Relaxation rate of a birth–death process with stimulated and spontaneous emission

A count n = 0, 1, 2, … rises by one at rate b(n) = 16n/(n + 1) + (n + 1) (saturating self-activation + stimulated and spontaneous emission) and falls by one at rate d(n) = 3n + 2 min(n, 1) (decay + service). Bound the generator's gap Δ, with no cut-off on n.

Bounds are rounded outwards (lower ones down, upper ones up), and the constant B in Hardy's inequality is rounded up. Percentages come from the printed bounds.

For any observable f, the differences f(n+1) − f(n) decay under a tridiagonal matrix whose row n is −d(n), a(n) = b(n) + d(n+1), −b(n+1). Constants drop out, so its lowest level is Δ. A positive trial vector with successive ratios v(n) gives Chen's Barta-type bound Δ ≥ inf κ(n), κ = a(n) − d(n)/v(n−1) − b(n+1)v(n).
With v = 1, κ = (2n² + 6n − 12)/[(n + 1)(n + 2)] for n ≥ 1, and runs −4, −2/3, 2/3, 1.2, 22/15, 34/21, …. Its least value is at n = 0, and gives no bound.

From π(n+1)/π(n) = b(n)/d(n+1), the equilibrium π runs 0.238, 0.048, 0.060, 0.074, 0.085, 0.089, 0.086, 0.077, 0.065, 0.052, 0.040, 0.029, 0.020, 0.014, 0.0091, 0.0058, 0.0036, 0.0022, …, with median 4 and peaks at 0 and 5. Hardy's inequality gives Δ ≥ 1/(4B), where B is the largest product of a tail's probability and the resistance Σ1/(πb) between it and the median. From the unrounded π, the largest on each side are 0.2384 × 8.364 for n ≤ 0 and 0.2443 × 2.400 for n ≥ 8. So Δ ≥ 1/(4 × 2) ≥ 0.125.

To force κ ≥ x, take p(n) = b(n+1)v(n) from the pivots p(n) = a(n) − x − b(n)d(n)/p(n−1):
n | b | d | a | p at x = 0.58, rounded down | at 0.6, up
0 | 1 | 0 | 6 | 5.42 | 5.4
1 | 10 | 5 | 18 | 8.194 | 8.141
2 | 41/3 | 8 | 74/3 | 10.74 | 10.64
3 | 16 | 11 | 30 | 13.03 | 12.86
4 | 17.8 | 14 | 34.8 | 15.09 | 14.83
5 | 58/3 | 17 | 118/3 | 16.97 | 16.58
6 | 145/7 | 20 | 306/7 | 18.72 | 18.13
7 | 22 | 23 | 48 | 20.39 | 19.5
8 | 209/9 | 26 | 470/9 | 22.03 | 20.66
9 | 24.4 | 29 | 56.4 | 23.7 | 21.56
10 | 281/11 | 32 | 666/11 | 25.47 | 22.04
11 | 80/3 | 35 | 194/3 | 27.44 | 21.72
12 | 361/13 | 38 | 894/13 | 29.73 | 19.59
13 | 202/7 | 41 | 510/7 | – | 11.87
14 | 449/15 | 44 | 1154/15 | – | −34.62
As p(12) ≥ b(13), continue with v = 1. Then κ(13 + j) − 0.58 ≥ (71j² + 2059j + 14110)/[50(j + 14)(j + 15)] ≥ 0, so Δ ≥ 0.58. The pivot −34.62 shows that a finite block has a level at or below 0.6, so Δ ≤ 0.6.

The same two tests, with x optimized:
pivots kept | tail v | Δ ≥ | Δ ≤ | width over the best upper bound | seconds
4 | 1 | none | 1.23 | – | 0.08
8 | 1 | 0.498 | 0.713 | 36% | 0.08
12 | 1 | 0.5798 | 0.616 | 6.1% | 0.06
16 | 1 | 0.58835 | 0.5937 | 0.91% | 0.05
20 | 1 | 0.589140 | 0.58975 | 0.10% | 0.07
24 | 1 | 0.589200 | 0.589254 | 0.0092% | 0.09
28 | 1 | 0.589204 | 0.589209 | <0.001% | 0.08

So 0.589204 ≤ Δ ≤ 0.589209, a width of under 0.001% of the upper bound. Hardy reaches 21% of that bound. The test function n has ⟨b⟩/Var n ≈ 15.7/16.0, about 1.67 times that bound (uncertified).